Is there a gap in a qutrit chain with the moves 01 ↔ 10 and 02 ↔ 20?

Each site of an infinite chain has the states |0⟩, |1⟩, |2⟩, and H = Σhᵢ, where hᵢ acts on 2 consecutive sites as 2P₁ + P₂ + P₃, with orthogonal projectors on
P₁: 2|01⟩ − 3|10⟩
P₂: |02⟩ − 2|20⟩
P₃: |12⟩
Bound Δ, the infimum of the positive spectrum over all finite defects and domain walls between zero-energy states.

All bounds are rounded outwards (lower ones down, upper ones up). The percentage after “at least” comes from the printed bounds, and is rounded down.

The moves conserve the counts N(1) and N(2). Up to period 3, the repeating patterns on which no term acts are 0, 1 and 2.

Upper bounds. H maps a finite defect in such patterns only to other shapes and positions of it, and any positive level among these is at least Δ (z is the Bloch phase per step, tried at ±1). A search of hundreds of defects for low levels gave these examples:
- …111 222… cannot move. On it H = 1.
- …000 2 000… only hops, in steps of 1. On it 5H = 5 − 2z − 2z⁻¹. At z = 1 this is 1/5.
- …000 1 000… only hops, in steps of 1. On it 13H = 26 − 12z − 12z⁻¹. At z = 1 this is 2/13.

On 3 sites, h₁+h₂ splits the strings on which it acts into connected classes:
001 010 100 (and 1 more with this spectrum): [[8,−12,0], [−12,26,−12], [0,−12,18]]/13, eigenvalues 0, 14/13, 38/13
002 020 200 (and 1 more with this spectrum): [[1,−2,0], [−2,5,−2], [0,−2,4]]/5, eigenvalues 0, 3/5, 7/5
012 102 120: [[105,−60,0], [−60,103,−26], [0,−26,117]]/65, characteristic polynomial 65x³ − 325x² + 475x − 183, eigenvalues 0.606, 1.77, 2.62
021 201 210: [[13,−26,0], [−26,92,−60], [0,−60,90]]/65, characteristic polynomial x(65x² − 195x + 98), eigenvalues 0, 0.638, 2.36
112 (and 3 more with this spectrum): 1

Lower bounds. Let εₘ be the least nonzero level of m consecutive terms with open ends. Terms more than 1 apart commute, so their products are ≥ 0, and ‖h‖ ≤ 2. Squaring the block and adding its translates, as Knabe did, then gives Δ ≥ (mεₘ − 2)/(m − 1), which no length below makes positive. Gosset and Mozgunov's weights j(m + 1 − j) on the terms give (ε₇ − 1/6) at m = 7. A semidefinite program also finds a γ for which H² − γH splits into positive m-term pieces and positive distant products, so Δ ≥ γ.
m | largest matrix | εₘ ≥ | in the class of | Gosset–Mozgunov | unknowns in the program | γ | seconds
2 | 3 | 3/5 | 002 | none | 3 | 0.153846 | 0.04
3 | 6 | 0.4155 | 0221 | none | – | not run | 0.02
4 | 10 | 0.3317 | 02221 | none | – | not run | 0.04
5 | 20 | 0.2784 | 022211 | none | – | not run | 0.1
6 | 35 | 0.2475 | 0222111 | 0.0344 | – | not run | 0.2
7 | 70 | 0.2277 | 02221111 | 0.0610 | – | not run | 0.5

A short certificate, checked exactly, is M = {h₁,h₂} + ΣᵢΣ_P aᵢ(P) g(P) Pᵢ ≥ 0, where h = Σg(P) P:
projector | g | a₁, a₂ | g − Σa
P₁ | 2 | 12/13, 12/13 | 2/13
P₂ | 1 | 5/9, 34/117 | 2/13
P₃ | 1 | 0, 11/13 | 2/13
The anticommutators have total weight 1 at distance 1, as in H², and farther terms commute and have products ≥ 0. So the translates of M add up to at most H² − (2/13)H, and Δ ≥ 2/13. On each class of connected states on which a term acts, M is
001 010 100 (and 1 more with this spectrum): [[96,−240,144], [−240,600,−360], [144,−360,216]]/169, eigenvalues 0 (×2), 912/169
002 020 200 (and 1 more with this spectrum): [[170,−574,468], [−574,1941,−1586], [468,−1586,1300]]/2925, eigenvalues 0, 0.00104, 1.17
012 102 120: eigenvalues 0.0489, 1.71, 4.61
021 201 210: eigenvalues 0, 0.00916, 3.38
112 (and 1 more with this spectrum): 11/13
121 (and 1 more with this spectrum): 0

The certificate meets the last defect's level, so Δ = 2/13 exactly. The level ε₇ exceeds Δ by at least 48%.